Proving the ground-state spin of a ligand-centred triangle of ions of spin 1, 1/2 and 1/2, with an extra electron as the crystal field varies

The cluster has six orbitals and nine electrons, with model parameters in eV:
- ion A: orbitals d₁ and d₂ at ε = −12; U = 8, J = 1
- ions B and C: orbital d₁ at ε = −6; U = 8
- ligand L: orbitals x and y at ε = 0; no interaction
Each atom has Σ εᵢnᵢ + U Σ nᵢ↑nᵢ↓, plus Kanamori's (U − 5J/2)nᵢnⱼ − 2J Sᵢ·Sⱼ + J(c†ᵢ↑c†ᵢ↓cⱼ↓cⱼ↑ + h.c.) for each pair of its orbitals. The hopping −t Σσ (c†ᵢσ cⱼσ + h.c.) has t = 1.5 for A(d₁)–L(x); t = −0.75 for B(d₁)–L(x) and C(d₁)–L(x); t = 1.3 for B(d₁)–L(y); t = −1.3 for C(d₁)–L(y).

Let H(λ) be this Hamiltonian with λ eV added to the levels of A(d₁), B(d₁) and C(d₁). E(S) is the finite model's lowest energy with nine electrons and total spin S. Which spin is lowest at each point of 0 ≤ λ ≤ 1?

Lower bounds are rounded down, intervals where the spin is proved are rounded inwards, and those that contain a crossing outwards. Percentages come from the printed intervals.

Values on a grid prove nothing in between, but each E is a minimum of functions linear in λ, and so is concave. It therefore lies above the chord through any two lower bounds, between their points, and below the straight line ⟨H(λ)⟩ of any one trial state, whose slope is that state's occupation of the raised orbitals. The lower bounds below come from verified Cholesky factorizations (the numbers of multiplets are 70 for S = 1/2 and 20 for S = 3/2; 0.07 s in all), and the lines from the lowest state at each point, rounded upwards.

λ | E(1/2) ≥ | line above E(1/2) | E(3/2) ≥ | line above E(3/2)
0 | −31.1518 | −31.1517 + 3.6315λ | −31.1845 | −31.1844 + 4.5221λ
0.037 | −31.0176 | −31.1515 + 3.6207λ | −31.0174 | −31.1843 + 4.5153λ
0.2 | −30.4312 | −31.1461 + 3.5753λ | −30.2837 | −31.1809 + 4.4865λ
1 | −27.6469 | −31.0445 + 3.3978λ | −27.4497 | −30.7394 + 3.2899λ

The lines above E(1/2) from λ = 0.2 and 1 meet at λ ≈ 0.5724, at a height of −29.0996. The rival chord, under E(3/2), is at −28.9645 there and clears both ends too, so S = 1/2 on that whole interval. Between λ = 0.2 and 0.037, the chord under E(3/2) minus the line −31.1461 + 3.5753λ above E(1/2) goes from 0.14734 to −0.0035861, which gives S = 1/2 from 0.2 down to 0.041. The points were chosen one at a time, each near the middle of a long stretch that was still open. Using every interval's chords and the lines from its two ends, they decide this much:

point added | proved | share of the range left open
0 and 1 | S = 3/2 on (0, 0.03); S = 1/2 on (0.32, 1) | 29%
0.2 | S = 3/2 on (0, 0.0354); S = 1/2 on (0.0376, 1) | 0.22%
0.037 | S = 3/2 on (0, 0.03658); S = 1/2 on (0.03686, 1) | 0.028%

The quartet and the doublet cross somewhere in 0.03658 ≤ λ ≤ 0.03686. At λ = 0.037 their lines' slopes are 4.5153 and 3.6207, so raising λ favours the doublet.